Stretching zero-point energy of 3-methyl-1H-pyrazole

Consider the 6 bonds to hydrogen of 3-methyl-1H-pyrazole (SMILES Cc1cc[nH]n1), leaving out all other motion: 1 and 2 are C–H (1.102 Å, a = 1.94 Å⁻¹); 3 is C–H (1.099 Å, a = 1.93 Å⁻¹); 4 is N–H (1.013 Å, a = 2.12 Å⁻¹); 5 is C–H (1.088 Å, a = 1.9 Å⁻¹); 6 is C–H (1.088 Å, a = 1.9 Å⁻¹). With Δrᵢ a bond's extension and aᵢ its Morse parameter, let xᵢ = aᵢΔrᵢ ∈ ℝ, pᵢ = −i∂/∂xᵢ and yᵢ = 1 − exp(−xᵢ). Wilson's kinetic matrix and B3LYP/def2-SVP force constants, rounded and without couplings under 0.4%, give symmetric matrices g and f. In cm⁻¹, H = p·gp + y·fy, with

p·gp = 68.2(p₁² + p₂²) + 67.5p₃² + 80.6p₄² + 65.5(p₅² + p₆²) − 3.1p₁p₂ − 3.3(p₁p₃ + p₂p₃),
y·fy = 35200(y₁² + y₂²) + 36200y₃² + 41500y₄² + 40500(y₅² + y₆²) + 470y₁y₂ + 300(y₁y₃ + y₂y₃).

Bound its lowest eigenvalue E. All claims are about this model, not about experiment.

Bounds, including any figure marked "at least", are rounded outwards (lower ones down, upper ones up); within lower bounds, ε and d·η/2 are rounded up, and the bonds' energies down. The percentages below come from the printed numbers.

Uncoupled, each bond would be a Morse oscillator with energy √(gᵢᵢfᵢᵢ) − gᵢᵢ/4, in all 2·1532.3499 + 1546.2949 + 1808.7568 + 1612.3515 + 1612.3515 = 9644.4545. Since |2gᵢⱼpᵢpⱼ| ≤ ε(gᵢᵢpᵢ² + gⱼⱼpⱼ²) for ε = |gᵢⱼ|/√(gᵢᵢgⱼⱼ), and likewise for f, paying for the cross terms leaves the shares (0.952, 0.952, 0.95, 1, 1, 1) of the gᵢᵢ and (0.988, 0.988, 0.99, 1, 1, 1) of the fᵢᵢ. So E ≥ 2·1486.42 + 1499.92 + 1808.75 + 1612.35 + 1612.35 = 9506.21, and with one quantum in bond 1 the next level is at least 12381.68.

Completing a square with any vector field F(x) gives p·gp ≥ div F − F·g⁻¹F. Take F = N(y − η) for a matrix N with diagonal d, so that div F = Σdᵢ(1 − yᵢ), and put η = f⁻¹d/2. What remains is a quadratic form, and

E ≥ tr N − d·η/2 whenever f − Nᵀg⁻¹N ⪰ 0.

For N = diag(1520.6, 1520.6, 1531.2, 1828.9, 1628.7, 1628.7) that matrix has the pivots 1260, 1010, 5.39, 0.308, 1.32, 1.32, and E ≥ 9658.7 − 101.45. The choice N = √(gf) makes the matrix vanish. Its trace is half the sum of the harmonic frequencies 3047.4, 3123.3, 3151.3, 3257.5, 3257.5, 3657.8, which before their rounding is at least 9747.3520. It has d = (1549.07, 1549.07, 1562.85, 1828.91, 1628.73, 1628.73) and η = (0.0218, 0.0218, 0.0214, 0.0220, 0.0201, 0.0201), whose unrounded values give d·η/2 ≤ 103.3463.

From above, take the product of exp(−bᵢ(1 − mᵢ)xᵢ + bᵢyᵢ), with b = (22.72, 22.72, 23.16, 22.69, 24.87, 24.87) and means ⟨y⟩ = m = (0.0218, 0.0218, 0.0214, 0.022, 0.0201, 0.0201). Its energy is 4771.180 (kinetic) + 4770.433 (variances) + 103.349 (m·fm). Ritz's method multiplies it by polynomials in y. Each distance below is to the best opposite bound, 9644.012970 or 9644.012972, relative to the anharmonic correction 103.3463.

method | bound | distance | time
N diagonal | ≥ 9557.25 | 84% | 40 ms
N on bonds that meet (12 entries) | ≥ 9644.0057 | 0.0070% | 40 ms
N full (36 entries) | ≥ 9644.0057 | 0.0070% | 7 ms
degree 0 (1 function) | ≤ 9644.97 | 0.93% | 40 ms
degree 2 (28 functions) | ≤ 9644.028 | 0.015% | 60 ms
degree 4 (210 functions) | ≤ 9644.012995 | 2.4×10⁻⁵% | 70 ms
degree 6 (924 functions) | ≤ 9644.012972 | 1.9×10⁻⁶% | 70 ms

Temple's inequality, with the variance 0.001489 at degree 6 and the next level's bound 12381.68, gives E ≥ 9644.012970. That beats the full N. So 9644.012970 ≤ E ≤ 9644.012972 for 3-methyl-1H-pyrazole, and the uncoupled value is too high by at least 0.44.

Forcing some entries of N to zero, and maximizing its trace again, shows what the 5 kinds of pair with the largest |NᵢⱼNⱼᵢ| are worth; the loss is the fall in the lower bound. Couplings are relative to the geometric mean of the diagonal, and the correlation of the y's is the Ritz state's.

pairs | bonds | in g | in f | correlation | loss
(1,3) (2,3) | C–H, C–H | −0.024 | 0.004 | −0.014 | 44
(1,2) | C–H, C–H | −0.023 | 0.007 | −0.015 | 25
(1,4) (2,4) | C–H, N–H | 0 | 0 | 0.000 | <0.3
(1,5) (2,5) | C–H, C–H | 0 | 0 | 0.000 | <0.3
(1,6) (2,6) | C–H, C–H | 0 | 0 | 0.000 | <0.3

For other masses, recalculate the full N, and the Ritz value at degree 6 with b and m adapted to the new g. A deuteron on bond 1 makes g₁₁ = 36.75 and 9239.4611 ≤ E ≤ 9239.4694. A deuteron on bond 3 makes g₃₃ = 36.37 and 9235.6840 ≤ E ≤ 9235.6924. A deuteron on bond 4 makes g₄₄ = 43.04 and 9160.9619 ≤ E ≤ 9160.9692. A deuteron on bond 5 makes g₅₅ = 35.33 and 9219.0094 ≤ E ≤ 9219.0167. A deuteron on bond 6 makes g₆₆ = 35.33 and 9219.0094 ≤ E ≤ 9219.0167. In this model deuterium therefore prefers bond 4 (N–H), by at least 58 cm⁻¹.

Gaps and ratios use the printed bounds unless stated. Intermediate decimals and uncertified values are each rounded from full precision. The final lower bound is from Temple's inequality.